Relaxation rate of a birth–death process with saturable gain

A count n = 0, 1, 2, … rises by one at rate b(n) = 8(n + 1)/(n + 6) (saturable gain) and falls by one at rate d(n) = 0.1n(n − 1) + 3 min(n, 4) (pairwise competition + service). Bound the generator's gap Δ, with no cut-off on n.

Bounds are rounded outwards (lower ones down, upper ones up), and the constant B in Hardy's inequality is rounded up. Percentages come from the printed bounds.

For any observable f, the differences f(n+1) − f(n) decay under a tridiagonal matrix whose row n is −d(n), a(n) = b(n) + d(n+1), −b(n+1). Constants drop out, so its lowest level is Δ. A positive trial vector with successive ratios v(n) gives Chen's Barta-type bound Δ ≥ inf κ(n), κ = a(n) − d(n)/v(n−1) − b(n+1)v(n).
With v = 1, κ = (n³ + 13n² + 42n − 200)/[5(n + 6)(n + 7)] for n ≥ 4, and runs 43/21, 87/35, 128/45, 142/45, 24/55, 23/33, 0.944, …. Its least value is at n = 4, so Δ ≥ 24/55.
With v = 6/5, κ = (n⁴ + 24n³ + 209n² + 1254n + 1488)/[60(n + 6)(n + 7)] for n ≥ 4, and runs 167/105, 167/70, 19/6, 178/45, 97/55, 346/165, …. Its least value is at n = 0, so Δ ≥ 167/105.

From π(n+1)/π(n) = b(n)/d(n+1), the equilibrium π runs 0.60, 0.26, 0.098, 0.030, 0.0082, 0.0023, …, with median 0. Hardy's inequality gives Δ ≥ 1/(4B), where B is the largest product of a tail's probability and the resistance Σ1/(πb) between it and the median. From the unrounded π, the largest is 0.404 × 1.26 for n ≥ 1. So Δ ≥ 1/(4 × 0.51) ≥ 0.490.

To force κ ≥ x, take p(n) = b(n+1)v(n) from the pivots p(n) = a(n) − x − b(n)d(n)/p(n−1):
n | b | d | a | p at x = 2.3, rounded down | at 2.31, up
0 | 4/3 | 0 | 13/3 | 2.033 | 2.024
1 | 16/7 | 3 | 297/35 | 2.812 | 2.788
2 | 3 | 6.2 | 12.6 | 3.685 | 3.619
3 | 32/9 | 9.6 | 754/45 | 5.192 | 5.014
4 | 4 | 13.2 | 18 | 5.53 | 5.16
5 | 48/11 | 14 | 213/11 | – | 5.215
6 | 14/3 | 15 | 313/15 | – | 5.134
7 | 64/13 | 16.2 | 1464/65 | – | 4.679
8 | 36/7 | 17.6 | 852/35 | – | 2.689
9 | 16/3 | 19.2 | 79/3 | – | −14.05
As p(4) ≥ (5/4)b(5), continue with v = 5/4. Then κ(5 + j) − 2.3 ≥ (j⁴ + 42j³ + 544j² + 2433j + 200)/[50(j + 11)(j + 12)] ≥ 0, so Δ ≥ 2.3. The pivot −14.05 shows that a finite block has a level at or below 2.31, so Δ ≤ 2.31.

The same two tests, with x optimized:
pivots kept | tail v | Δ ≥ | Δ ≤ | width over the best upper bound | seconds
2 | 5/4 | 1.90 | 3.07 | 51% | 0.1
4 | 11/8 | 2.283 | 2.45 | 7.2% | 0.09
6 | 6/5 | 2.3054 | 2.339 | 1.5% | 0.1
7 | 9/8 | 2.30789 | 2.322 | 0.61% | 0.09
9 | 11/10 | 2.30823 | 2.3103 | 0.090% | 0.08
11 | 51/50 | 2.30839 | 2.30857 | 0.0078% | 0.1
13 | 1 | 2.30839 | 2.30841 | <0.001% | 0.1

So 2.30839 ≤ Δ ≤ 2.30841, a width of under 0.001% of the upper bound. Hardy reaches 21% of that bound, and v = 6/5 reaches 69%. The test function n has ⟨b⟩/Var n ≈ 1.85/0.797, about 1.01 times that bound (uncertified).